The one-dimensional soft-Coulomb model of H–He–H

Four electrons on a continuous line repel by w(r) = 1/√(r² + 1), in atomic units. Fixed nuclei of charges 1, 2 and 1 at x = −2.25, −0.25 and 2.25 attract each with v(x) = −1/√((x + 2.25)² + 1) − 2/√((x + 0.25)² + 1) − 1/√((x − 2.25)² + 1). E is the lowest singlet, and E′ the lowest triplet. Nuclear repulsion is not included.

Bounds, including those on v and orbital energies, are rounded outwards (lower ones down, upper ones up). Gaps come from the printed numbers.

Cutting the line at ±15 with Neumann conditions can only lower E, and v ≥ −0.272 outside. With one, two, three or four electrons out there, their repulsion dropped and the rest bounded as below, the energy is at least −4.971 − 0.272 = −5.243, −4.063 − 2 × 0.272 = −4.607, −2.376 − 3 × 0.272 = −3.192 or −4 × 0.272 = −1.088. So a lower bound for |x| < 15 holds on the whole line, up to −5.243.

At the nuclei, v(−2.25) = −1 − 2/√5 − 1/√21.25 = −2.111, v(−0.25) = −1/√5 − 2 − 1/√7.25 = −2.819 and v(2.25) = −1/√21.25 − 2/√7.25 − 1 = −1.960. Inside the cuts, orbitals 1 to 5 have energies of at least −2.376, −1.803, −1.445, −1.034, −0.758. Dropping w gives E ≥ −2 × 2.376 − 2 × 1.803 = −8.358.

A preliminary trial state gives E ≤ −5.41. Bazley's inequality w ≥ P[P(w + c)⁻¹P]⁻¹P − c holds for any projection P and shift c > 0. If P keeps the orbital products with energy under the cutoff −5.41 + 6c, all others stay at or above −5.41, and a finite matrix gives the bound. Projected singly, the pairs in the orbitals (1,1,2,2), even or odd under exchange, would trade means for harmonic means:
pair | number | ⟨w⟩ | 1/⟨1/(w + 0.02)⟩ − 0.02
(1,1) even | 1 | 0.731 | 0.656
(1,2) odd | 3 | 0.552 − 0.103 ≈ 0.449 | 0.399
(1,2) even | 1 | 0.552 + 0.103 ≈ 0.655 | 0.564
(2,2) even | 1 | 0.539 | 0.405
First order is about −8.358 + 0.731 + 3 × 0.449 + 0.655 + 0.539 ≈ −5.086. The cutoff −5.29 keeps 173 singlets and gives −5.432. The best trial state's main configurations in the first eight orbitals have these uncertified weights.
orbitals | energy | in that matrix's lowest state | in the best trial state
(1,1,2,2) | −2 × 2.376 − 2 × 1.803 = −8.358 | 0.5974 | 0.5917
(1,1,2,4) | −2 × 2.376 − 1.803 − 1.034 = −7.589 | 0.2261 | 0.2269
(1,2,2,3) | −2.376 − 2 × 1.803 − 1.445 = −7.427 | 0.0584 | 0.0614
(1,1,3,3) | −2 × 2.376 − 2 × 1.445 = −7.642 | 0.0601 | 0.0592
(1,1,2,3) | −2 × 2.376 − 1.803 − 1.445 = −8.000 | 0.0183 | 0.0184
(1,1,4,4) | −2 × 2.376 − 2 × 1.034 = −6.820 | 0.0092 | 0.0093
(1,1,3,5) | −2 × 2.376 − 1.445 − 0.758 = −6.955 | 0.0086 | 0.0084
all others | – | 0.0219 | 0.0247

Rayleigh–Ritz with walls at ±15 gives upper bounds, and gaps are relative to w's effect, 2.94.
c | cutoff | Neumann states | lower | upper | gap | time
0.02 | −5.29 | 173 | −5.432 | −5.415 | 0.58% | 0.34 s
0.15 | −4.51 | 446 | −5.4232 | −5.4159 | 0.25% | 0.58 s
0.3 | −3.61 | 1141 | −5.4198 | −5.4166 | 0.11% | 2.1 s
So −5.4198 ≤ E ≤ −5.4166. Removing electrons in turn (the least spin is lowest, by Lieb–Mattis) leaves [H–He–H]⁺ in [−4.96990, −4.96898], costing 0.44670 to 0.45082, then [H–He–H]²⁺ in [−4.06289, −4.06287], costing 0.90609 to 0.90703, then [H–He–H]³⁺ in [−2.37575, −2.37574], costing 1.68712 to 1.68715.

The same method encloses the other state.
state | bound without w (inside the cuts) | main orbitals and weight | lower | upper | minus E
lowest triplet | −8.000 | (1,1,2,3), 66% | −5.3163 | −5.3104 | [0.1003, 0.1094]

Moving the three nuclei gives:
spacings | nuclear repulsion | that plus E | E′ − E (≥ 0 by Lieb–Mattis)
1, 1.5 | 2w(1) + 2w(1.5) + w(2.5) = 2.8950 | [−3.2649, −3.2574] | [0.1384, 0.2019]
1.5, 2 | 2w(1.5) + 2w(2) + w(3.5) = 2.2785 | [−3.5020, −3.4956] | [0.1564, 0.1719]
2, 2.5 | 2w(2) + 2w(2.5) + w(4.5) = 1.85414 | [−3.5657, −3.5624] | [0.1003, 0.1094]
2.5, 3 | 2w(2.5) + 2w(3) + w(5.5) = 1.5541 | [−3.5684, −3.5618] | [0.0395, 0.0562]
3.5, 4 | 2w(3.5) + 2w(4) + w(7.5) = 1.1667 | [−3.5657, −3.5562] | [0, 0.0138]